The best shape of cluster for the Hubbard model on the star lattice at n = 1

Spin-½ electrons move on an infinite two-dimensional lattice with sites A, B, C, D, E and F in each cell. Each cell's bonds, with the far end's cell offset in brackets, are of two types:
  α (in triangles): A–B, A–C, B–C, D–E, D–F, E–F, with t = 1
  β (between triangles): A–D, E–B(1,0), F–C(0,1), with t = 1.5
Each site has three bonds.

  H = −Σ_bonds t T_ij + Σ_sites U d_i,

with T_ij = Σ_σ (c†_iσ c_jσ + h.c.), n_i = n_i↑ + n_i↓ and d_i = n_i↑ n_i↓. Here U = 3. There is n = 1 electron per site, and e is the ground-state energy per site.

Which of these clusters of seven sites gives the highest lower bound on e? Sites are named by position, so B10 is site B of cell (1,0).
  (a) A01 C01 D01 E01 F10 B11 C11
  (b) A00 B00 C00 D00 E00 B10 C10
  (c) A00 B00 D00 E00 F00 B01 C01
  (d) A01 D01 E01 F01 F10 B11 C11
  (e) A00 B00 D00 E00 F00 C01 B10
  (f) A00 B00 C00 D00 E00 F00 C01

Bounds are rounded outwards (lower ones down, upper ones up). Gaps come from the printed numbers.

Averaging a ground state over the lattice's symmetries keeps its energy and gives equivalent terms equal means. All sites are equivalent. So if a cluster operator h has the same total coefficient, for each type of term, as one cell of H − μ Σ n_i, then 6e − 6μ = ⟨h⟩, which is at least the lowest level λ of h over all sectors of particle number and Sᶻ. Each bound has its own best μ, and a cluster's means refer to a mixture of the lowest states of h with the right density. A cell has six α bonds and three β bonds, so with the sites numbered as listed, equal weights are:
cluster | bonds | shape | weight of a bond (α, β) | of a site
(a) | α 12 34 67, β 13 46 57 | path | 2, 1 | 6/7
(b) | α 12 13 23 45 67, β 14 56 | triangle, four dangling sites | 6/5, 3/2 | 6/7
(c) | α 12 34 35 45 67, β 13 57 | triangle, four dangling sites | 6/5, 3/2 | 6/7
(d) | α 23 24 34 67, β 12 36 57 | triangle, four dangling sites | 3/2, 1 | 6/7
(e) | α 12 34 35 45, β 13 47 56 | triangle, four dangling sites | 3/2, 1 | 6/7
(f) | α 12 13 23 45 46 56, β 14 67 | two triangles, one dangling site | 1, 3/2 | 6/7

Upper bounds come from trial states. Uncorrelated sites, filled at random so as to minimize just the on-site terms, have energy 0. A Hartree–Fock state with no appreciable local spins and about equal densities on all sites gives e ≤ −1.0854. Separate strips holding 8/9 of the bonds, in matrix-product states of bond dimension 120, give e ≤ −1.1504. A gap is the distance from a lower bound to −1.1504, relative to the energy 1.1504 gained over the uncorrelated sites.

Each bound is at its best μ. N lists the particle numbers in one optimal mixture, with uncertified probabilities.
cluster | equal weights | optimized weights | gap | N | seconds
(a) | −1.7649 | −1.6727 | 45% | 6 (0.117), 7 (0.766), 8 (0.117) | 2
(b) | −1.6097 | −1.3847 | 20% | 6 (0.127), 7 (0.746), 8 (0.127) | 2
(c) | −1.5272 | −1.3635 | 19% | 6 (0.014), 7 (0.971), 8 (0.015) | 1
(d) | −1.4772 | −1.3651 | 19% | 7 | 2
(e) | −1.4722 | −1.3397 | 16% | 6 (0.137), 7 (0.726), 8 (0.137) | 1
(f) | −1.5259 | −1.3036 | 13% | 7 (0.998), others (0.002) | 2

Cluster (f) is best after optimization, while with equal weights (e) is best. Here a cluster with more bonds always gives the better optimized bound. Reweighting helps (b) most, by 0.2250.

The weights of (a), at μ = 1.5, round to
  h = −0.58 T_12 − 3.05 T_34 − 2.37 T_67 − 1.43 T_13 − 2.27 T_46 − 0.8 T_57 + 1.62 d_1 + 0.22 d_2 + 4.14 d_3 + 4.97 d_4 − 0.08 d_5 + 4.17 d_6 + 2.96 d_7 − 0.81 n_1 − 0.11 n_2 − 2.07 n_3 − 2.48 n_4 + 0.04 n_5 − 2.09 n_6 − 1.48 n_7.
With 0, 1, 2, … electrons the lowest levels are about 0.00, −6.43, −11.81, −15.02, −17.55, −18.47, −19.036, −19.036, −19.037, −18.47, −17.55, −15.02, −11.82, −6.43, 0.00. The proved minimum gives e ≥ [−19.0366 + 1.5 × 6]/6 ≥ −1.6728. A separate certificate, not shown, has less rounded coefficients, and its own minimum over all particle numbers gives −1.6727.

The weights of (e), at μ = 1.54, round to
  h = −0.55 T_12 − 4(T_34 + T_35)/2 − 1.45 T_45 − 2.47 T_13 − 2.03(T_47 + T_56)/2 + 2.75 d_1 − 0.03 d_2 + 6.44 d_3 + 7.65(d_4 + d_5)/2 + 1.19(d_6 + d_7)/2 − 1.03 n_1 − 0.02 n_2 − 3.44 n_3 − 4.43(n_4 + n_5)/2 − 0.32(n_6 + n_7)/2.
The levels are about 0.00, −6.99, −12.65, −14.58, −15.93, −16.71, −17.270, −17.278, −17.287, −16.61, −15.76, −13.72, −10.54, −6.39, −0.48. The proved minimum gives e ≥ [−17.2875 + 1.54 × 6]/6 ≥ −1.3413. A separate certificate with less rounded coefficients gives −1.3397.

For (f), at μ = 1.45, h is the sum over rows of the coefficient times the average of the operators.
operators | equal share | mean at equal shares (uncertified) | optimized coefficient, rounded
T_ij on α bonds, total −6:
  T_12, T_13 | 1/3 | 0.51 | −2.34
  T_23 | 1/6 | 1.60 | −0.22
  T_45 | 1/6 | 0.62 | −0.92
  T_46 | 1/6 | 0.39 | −1.81
  T_56 | 1/6 | 0.55 | −0.71
T_ij on β bonds, total −4.5:
  T_14 | 1/2 | 1.69 | −3.6
  T_67 | 1/2 | 1.81 | −0.9
d_i, total 18:
  d_1 | 1/7 | 0.20 | 6.81
  d_2, d_3 | 2/7 | 0.11 | 0
  d_4 | 1/7 | 0.24 | 6.99
  d_5 | 1/7 | 0.08 | 0.34
  d_6 | 1/7 | 0.19 | 3.07
  d_7 | 1/7 | 0.20 | 0.79
n_i, total −8.7:
  n_1 | 1/7 | 1.00 | −3.2
  n_2, n_3 | 2/7 | 0.93 | −0.44
  n_4 | 1/7 | 1.08 | −3.32
  n_5 | 1/7 | 1.02 | −0.48
  n_6 | 1/7 | 1.00 | −1.36
  n_7 | 1/7 | 1.04 | 0.1
The levels are about 0.00, −7.43, −12.78, −14.77, −16.23, −16.478, −16.521, −16.522, −16.522, −16.522, −16.39, −14.87, −12.62, −7.12, 0.60. The proved minimum gives e ≥ [−16.5216 + 1.45 × 6]/6 = −1.3036. Equal weights let ⟨T_23⟩ exceed ⟨T_46⟩ by 1.21, and the optimum brings both to about 0.70.

The gap 0.1532 of (f) splits among the terms of H by the difference of their uncertified means:
term | coefficient per site | mean in the bound | in the best trial state | part of the gap
T_ij on α bonds | −1 | 0.6971 | 0.4549 | 0.242
T_ij on β bonds | −0.75 | 1.5011 | 1.5847 | −0.063
d_i | 3 | 0.1731 | 0.1643 | −0.026

Two shapes can share H, each adding its own λ. Pairing (f) with (a), (b), (c), (d) or (e) gains nothing at this precision.

Result: −1.3036 ≤ e ≤ −1.1504, a gap of 13%. The lower bound comes from cluster (f), as worked above. The best mean-field energy found, −1.0854, is too high by 0.0650 to 0.2182.

With U tripled, the optimized bounds become (a) −0.9115, (b) −0.6869, (c) −0.6573, (d) −0.6614, (e) −0.6363 and (f) −0.6334, so the lead is unchanged.